Klein–Gordon levels of a spinless particle in an inverse square root, from both sides

In the continuum in two dimensions (ħ = c = 1, unit mass), (E − V)²ψ = (1 − ∇²)ψ with V = −0.25/√r. Bound the lowest positive E for |m| = 1, |m| = 2 and |m| = 3. Errors are relative to the binding energy 1 − E.

Bounds are rounded outwards (lower ones down, upper ones up). Errors come from the printed numbers.

In each sector, and for any φ(r), completing a square gives 1 − ∇² ≥ M = 1 + φ′ + (2|m| + 1)φ/r − φ². A solution needs (E − V)² ≥ M somewhere, and V ≤ 0, so E ≥ inf L with L = V + √M. From above, a trial energy E < 1 is at or above the level once ⟨(E − V)²⟩ ≥ 1 + ⟨p²⟩ in some state, so any reduced radial function u gives E ≤ ⟨V⟩ + √(1 + ⟨p²⟩ − ⟨V²⟩ + ⟨V⟩²). From a simple start, and with coefficients from convex optimization, each step adds the term that does best and can be rounded and proved in interval arithmetic, with near ties going to the shorter formula. A few of the others, picked by rank, are compared with it, using unrounded and uncertified optima. The tables give L at a few radii, the lower bound's error, and the time to round and prove it. Errors are measured from the middle of a validated node count's interval.

Take |m| = 1.
1. With φ = 0.22, M = 0.66/r + 0.9516 and L ≥ 0.9281, tightest at r ≈ 6.6.
2. Adding 1/(5 + r) removes 96% of the error. That gain would be 94% as large with r/(10 + r) and 58% with r/(100 + r²). With φ = 0.288 − 0.926/(5 + r), M = 0.864/r + 0.917056 − 2.778/(r(5 + r)) + 0.533376/(5 + r) + 0.068524/(5 + r)² and L ≥ 0.93128, tightest at r ≈ 9.4.
3. Adding e^(−0.2r) removes 79% of the error. That gain would be 96% as large with r e^(−0.5r) and 8.5% with 1/(2 + r). With φ = 0.309 − 1.347/(5 + r) + 0.0573e^(−0.2r), M = 0.927/r + 0.904519 + 0.1719e^(−0.2r)/r − 0.0468714e^(−0.2r) − 4.041/(r(5 + r)) + 0.832446/(5 + r) − 0.00328329e^(−0.4r) + 0.1543662e^(−0.2r)/(5 + r) − 0.467409/(5 + r)² and L ≥ 0.931388, tightest at r ≈ 7.9 and 19.
4. Adding r e^(−2r) removes 63% of the error. That gain would be 90% as large with r/(4 + r²) and 4.7% with r/(10 + r). With φ = 0.3087 − 1.3413/(5 + r) + 0.05582e^(−0.2r) − 0.027r e^(−2r), φ′ + 3φ/r = 0.9261/r − 1.3413(15 + 2r)/(r(5 + r)²) + 0.011164(15/r − 1)e^(−0.2r) + 0.054(r − 2)e^(−2r) and L ≥ 0.931406, tightest at r ≈ 7.7 and 19.
A node count gives 0.9314167 < E < 0.9314168.
step | L(2) | L(4.7) | L(8.2) | L(13) | L(20) | error | time
1 | 0.9553 | 0.9297 | 0.9286 | 0.9318 | 0.9364 | 4.8% | 20 ms
2 | 0.93148 | 0.93142 | 0.93130 | 0.93141 | 0.93210 | 0.20% | 70 ms
3 | 0.931492 | 0.931421 | 0.931389 | 0.931403 | 0.931392 | 0.042% | 0.2 s
4 | 0.931410 | 0.931420 | 0.931406 | 0.931417 | 0.931408 | 0.016% | 0.3 s
u = r^(3/2) e^(−0.22r) has ⟨p²⟩ = 0.0484, ⟨V⟩ = −√11 √π/64 ≈ −0.091853 and ⟨V²⟩ = 11/1200 ≈ 0.009167, so the root is about 1.023558 and E ≤ 0.93171 (0.43%). u = r^(3/2) e^(−0.237√(r² + 9)) has ⟨p²⟩ ≈ 0.0471219, ⟨V⟩ ≈ −0.0915278 and ⟨V²⟩ ≈ 0.0090047, so the root is about 1.0229832 and E ≤ 0.931456 (0.057%). The Schrödinger level, near 0.931972 with its rest mass, is too high by about 0.81%.

Take |m| = 2.
1. With φ = 0.19, M = 0.95/r + 0.9639 and L ≥ 0.9489, tightest at r ≈ 14.
2. Adding 1/(10 + r) removes 98% of the error. That gain would be 96% as large with r/√(400 + r²). With φ = 0.248 − 1.603/(10 + r), M = 1.24/r + 0.938496 − 8.015/(r(10 + r)) + 0.795088/(10 + r) − 0.966609/(10 + r)² and L ≥ 0.950353, tightest at r ≈ 6.4 and 18.
3. Adding e^(−0.1r) removes 84% of the error. That gain would be 80% as large with r e^(−0.05r). With φ = 0.264 − 2.2451/(10 + r) + 0.0439e^(−0.1r), M = 1.32/r + 0.930304 + 0.2195e^(−0.1r)/r − 0.0275692e^(−0.1r) − 0.00192721e^(−0.2r) − 11.2255/(r(10 + r)) + 1.1854128/(10 + r) + 0.19711978e^(−0.1r)/(10 + r) − 2.79537401/(10 + r)² and L ≥ 0.9503834, tightest at r ≈ 17 and 31.
A node count gives 0.95038930 < E < 0.95038931.
step | L(5) | L(9.9) | L(15) | L(22) | L(30) | error | time
1 | 0.9624 | 0.9500 | 0.9490 | 0.9502 | 0.9521 | 3.0% | 10 ms
2 | 0.950430 | 0.950389 | 0.950362 | 0.950382 | 0.950561 | 0.073% | 80 ms
3 | 0.9504588 | 0.9503878 | 0.9503839 | 0.9503843 | 0.9503835 | 0.012% | 0.2 s
u = r^(5/2) e^(−0.18r) has ⟨p²⟩ = 0.0324, ⟨V⟩ = −189√π/5120 ≈ −0.065428 and ⟨V²⟩ = 9/2000 = 0.0045, so the root is about 1.015963 and E ≤ 0.95054 (0.30%). u = r^2.96 e^(−0.217r) has ⟨p²⟩ ≈ 0.0338216, ⟨V⟩ ≈ −0.0662773 and ⟨V²⟩ ≈ 0.0045819, so the root is about 1.0166771 and E ≤ 0.950400 (0.022%).

Take |m| = 3.
1. With φ = 0.17, M = 1.19/r + 0.9711 and L ≥ 0.95921, tightest at r ≈ 22.
2. Adding r/(20 + r) removes 98% of the error. That gain would be 98% as large with e^(−0.05r). With φ = 0.0894 + 0.14144r/(20 + r), M = 0.6258/r + 0.99200764 + 1.13152/(20 + r) − 0.025289472r/(20 + r) − 0.14144r/(20 + r)² − 0.0200052736r²/(20 + r)² and L ≥ 0.960052, tightest at r ≈ 16 and 32.
3. Adding r/(100 + r²) removes 85% of the error. That gain would be 63% as large with r e^(−0.1r). With φ = 0.07 + 0.16323r/(20 + r) + 0.2066r/(100 + r²), φ′ + 7φ/r = 0.49/r + 0.16323(160 + 7r)/(20 + r)² + 0.4132(400 + 3r²)/(100 + r²)² and L ≥ 0.9600644, tightest at r ≈ 7.1, 17 and 31.
A node count gives 0.96006653 < E < 0.96006654.
step | L(9) | L(16) | L(23) | L(32) | L(40) | error | time
1 | 0.96706 | 0.95998 | 0.95923 | 0.95994 | 0.96090 | 2.1% | 20 ms
2 | 0.960348 | 0.960053 | 0.960058 | 0.960052 | 0.960066 | 0.036% | 70 ms
3 | 0.9600715 | 0.9600645 | 0.9600658 | 0.9600648 | 0.9600740 | 0.0053% | 0.2 s
u = r^(7/2) e^(−0.16r) has ⟨p²⟩ = 16/625 = 0.0256, ⟨V⟩ = −429√2 √π/20480 ≈ −0.0525070 and ⟨V²⟩ = 1/350 ≈ 0.0028571, so the root is about 1.0126697 and E ≤ 0.960163 (0.24%). u = r^4.18 e^(−0.196r) has ⟨p²⟩ ≈ 0.02707181, ⟨V⟩ ≈ −0.05333228 and ⟨V²⟩ ≈ 0.00293062, so the root is about 1.01340294 and E ≤ 0.9600707 (0.010%).

Without the node counts, the best bounds above put the steps from one of these levels to the next between 0.018927 and 0.018994, and between 0.009664 and 0.009688.